Eleven strictly correlated dipoles in a dome-shaped dot with a Gaussian core

In the continuous plane, eleven dipoles have a density ρ that is the sum of a part ∝ exp(−r²), holding 0.5, and a part ∝ √(1 − r²/100) for r < 10, holding 10.5. Pairs at distance d repel with w = 1/d³. V is the least mean repulsion of any plan, a joint distribution of the 11 positions with density ρ.

Bounds on V are rounded outwards (lower ones down, upper ones up), and percentages come from the printed numbers unless stated otherwise.

A first bound uses only ∫r²ρ = 0.5·1 + 10.5·40 = 420.5. As Σ_{i<j} d² = 11Σ|r_i|² − |Σr_i|², the mean d² of the 55 pairs is at most (1/5)·420.5 = 84.1, and since w is falling and convex in d², V is at least 55 times w at that d²: V ≥ 0.071.

Upper bounds. The mean number N(r) within r is 1, 2, … at r = 1.82, 3.13, 4.07, 4.87, 5.58, 6.25, 6.89, 7.52, 8.18, 8.90. Cut ρ into 2200 thin annuli of equal weight, deal them into 200 equally likely configurations, optimize each one's angles and rotate it at random. Placing dipoles at N(r) = t, 1 + t, 2 + t, … for 0 < t < 1 gives V ≤ 0.22950, the zigzag t, 2 − t, 2 + t, 4 − t, 4 + t, … gives 0.21789, and annealing the deal gives 0.21607 (8 s).

Lower bounds. Suppose w ≥ g = u(r) + u(r′) + Σ_{l≤L} K_l(r, r′) cos lθ at all radii and mutual angles θ, where each kernel K_l is positive semidefinite. Summed over all pairs and self-pairs, its term is a sum of squared multipole moments, which average at least those of ρ (zero for l > 0). So V ≥ 10∫ρu + ½∬ρρK₀ − ½Σ∫ρK_l(r, r). A semidefinite program finds g in 20 radial splines, and interval arithmetic checks it everywhere, lowering it slightly where needed. Gaps to the best plan are relative to its repulsion:
L | unknowns | V ≥ | gap | time | g at r = r′ = 5.9
0 | 210 | 0.08707 | 60% | 5 s | 0.000609
1 | 420 | 0.15057 | 30% | 4 s | 0.001667 + 0.001798 cos θ
2 | 630 | 0.18394 | 15% | 5 s | 0.003164 + 0.004458 cos θ + 0.001903 cos 2θ
3 | 840 | 0.20314 | 6.0% | 7 s | 0.004813 + 0.007291 cos θ + 0.004032 cos 2θ + 0.001576 cos 3θ
4 | 1050 | 0.21126 | 2.2% | 9 s | 0.006222 + 0.009564 cos θ + 0.005909 cos 2θ + 0.002896 cos 3θ + 0.000937 cos 4θ
6 | 1470 | 0.21435 | 0.80% | 12 s | 0.007402 + 0.011522 cos θ + 0.007487 cos 2θ + 0.004151 cos 3θ + 0.001845 cos 4θ + 0.000597 cos 5θ + 0.000092 cos 6θ
8 | 1890 | 0.21441 | 0.77% | 18 s | 0.007376 + 0.011508 cos θ + 0.007468 cos 2θ + 0.004147 cos 3θ + 0.001813 cos 4θ + 0.000572 cos 5θ + 0.000076 cos 6θ + 0.000004 cos 7θ + 0.000006 cos 8θ
12 | 2730 | 0.21448 | 0.74% | 37 s | 0.007401 + 0.011517 cos θ + 0.007455 cos 2θ + 0.004142 cos 3θ + 0.001842 cos 4θ + 0.000609 cos 5θ + 0.000091 cos 6θ + 0.000006 cos 7θ + 0.000013 cos 8θ + 0.000025 cos 9θ + 0.000013 cos 10θ + 0.000003 cos 11θ
Terms of g under 0.0000005 in size are left out.

So 0.21448 ≤ V ≤ 0.21607. What follows is uncertified. In the best plan, multipole fluctuations account for 4% of the unrounded gap (l = 0), 11% (l = 1), 8% (l = 2), 6% (l = 3), 4% (l = 4), 6% (l = 5), 3% (l = 6) and 2% (l = 9). The rest is any other l, w − g on the plan's pairs, and discretization.

The bound's derivative approximates the Kantorovich potential v = δV/δρ; a trap −v would balance the repulsion. The last three columns are averages over the best plan, for a dipole at r and for the count within r:
r | N(r) | ρ | v − v(9.6) | outward force | distance to nearest neighbour | count's variance
0.59 | 0.20 | 0.16 | 0.121 | 0.011 | 3.7 | 0.16
1.2 | 0.61 | 0.087 | 0.111 | 0.018 | 3.5 | 0.24
2.8 | 1.71 | 0.048 | 0.0763 | 0.020 | 3.6 | 0.39
3.9 | 2.80 | 0.046 | 0.0576 | 0.015 | 4.1 | 0.24
4.8 | 3.91 | 0.044 | 0.0455 | 0.012 | 4.4 | 0.94
5.5 | 4.88 | 0.042 | 0.0368 | 0.013 | 4.7 | 0.73
6.3 | 6.08 | 0.039 | 0.0276 | 0.011 | 4.8 | 0.22
7 | 7.18 | 0.036 | 0.0202 | 0.0099 | 4.9 | 0.63
7.7 | 8.27 | 0.032 | 0.0136 | 0.0088 | 5.2 | 1.04
8.4 | 9.32 | 0.027 | 0.00787 | 0.0076 | 5.3 | 0.32
9.2 | 10.37 | 0.020 | 0.00239 | 0.0063 | 5.5 | 0.23
9.6 | 10.77 | 0.014 | 0 | 0.0058 | 5.7 | 0.18

How closely the rounded series for g follow w at r = r′ = 5.9:
θ | w | L = 1 | L = 2 | L = 4 | L = 12
15° | 0.273691 | 0.003404 | 0.009118 | 0.023094 | 0.028949
30° | 0.035105 | 0.003224 | 0.007976 | 0.016991 | 0.019561
45° | 0.010860 | 0.002938 | 0.006316 | 0.010000 | 0.010376
60° | 0.004869 | 0.002566 | 0.004442 | 0.004685 | 0.004731
75° | 0.002698 | 0.002132 | 0.002670 | 0.002001 | 0.002522
90° | 0.001721 | 0.001667 | 0.001261 | 0.001250 | 0.001697
105° | 0.001219 | 0.001202 | 0.000362 | 0.001146 | 0.001219
120° | 0.000937 | 0.000768 | −0.000017 | 0.000913 | 0.000930
150° | 0.000675 | 0.000110 | 0.000255 | 0.000425 | 0.000672
180° | 0.000609 | −0.000131 | 0.000609 | 0.000608 | 0.000513

Each program's dual is a relaxed pair distribution. In any plan 11 + 2⟨Σ_{i<j} cos lθ⟩ is a mean square, but these distributions need to keep it nonnegative only for l ≤ L:
l | L = 1 | L = 2 | L = 4 | L = 12 | plan
1 | 1.0 | 0.1 | 0.1 | 0.2 | 0.2
2 | −93 | 2.0 | 0.4 | 0.3 | 0.8
3 | 36 | −78 | 4 | 4 | 4
4 | 104 | 46 | 4 | 6 | 4
5 | −29 | 16 | −43 | 1.2 | 1.2
6 | −65 | 77 | 60 | 1.9 | 2.2

Some of the plan's configurations, as radii and angles from the outermost, with their repulsion before rounding:
8.8 at 0°, 8.4 at 74°, 8.3 at 286°, 7.8 at 146°, 7.7 at 214°, 4.7 at 35°, 4.7 at 326°, 4.1 at 105°, 4.0 at 255°, 3.6 at 180°, 0.41 at 4°: repulsion 0.209
9.9 at 0°, 8.8 at 132°, 8.3 at 233°, 6.7 at 185°, 6.2 at 281°, 5.9 at 84°, 5.2 at 33°, 5.0 at 331°, 3.3 at 139°, 2.9 at 232°, 0.75 at 17°: repulsion 0.213
9.3 at 0°, 8.0 at 137°, 7.6 at 239°, 7.4 at 288°, 7.1 at 192°, 5.6 at 38°, 5.4 at 92°, 4.7 at 332°, 3.1 at 157°, 2.7 at 252°, 1.0 at 37°: repulsion 0.219
9.5 at 0°, 8.6 at 141°, 7.5 at 243°, 6.8 at 196°, 6.4 at 291°, 6.1 at 42°, 5.9 at 94°, 4.5 at 340°, 3.4 at 154°, 2.2 at 249°, 1.3 at 51°: repulsion 0.218
9.4 at 0°, 9.0 at 180°, 7.2 at 281°, 7.1 at 79°, 6.2 at 127°, 6.2 at 232°, 5.1 at 329°, 5.1 at 30°, 3.6 at 180°, 1.8 at 275°, 1.7 at 84°: repulsion 0.218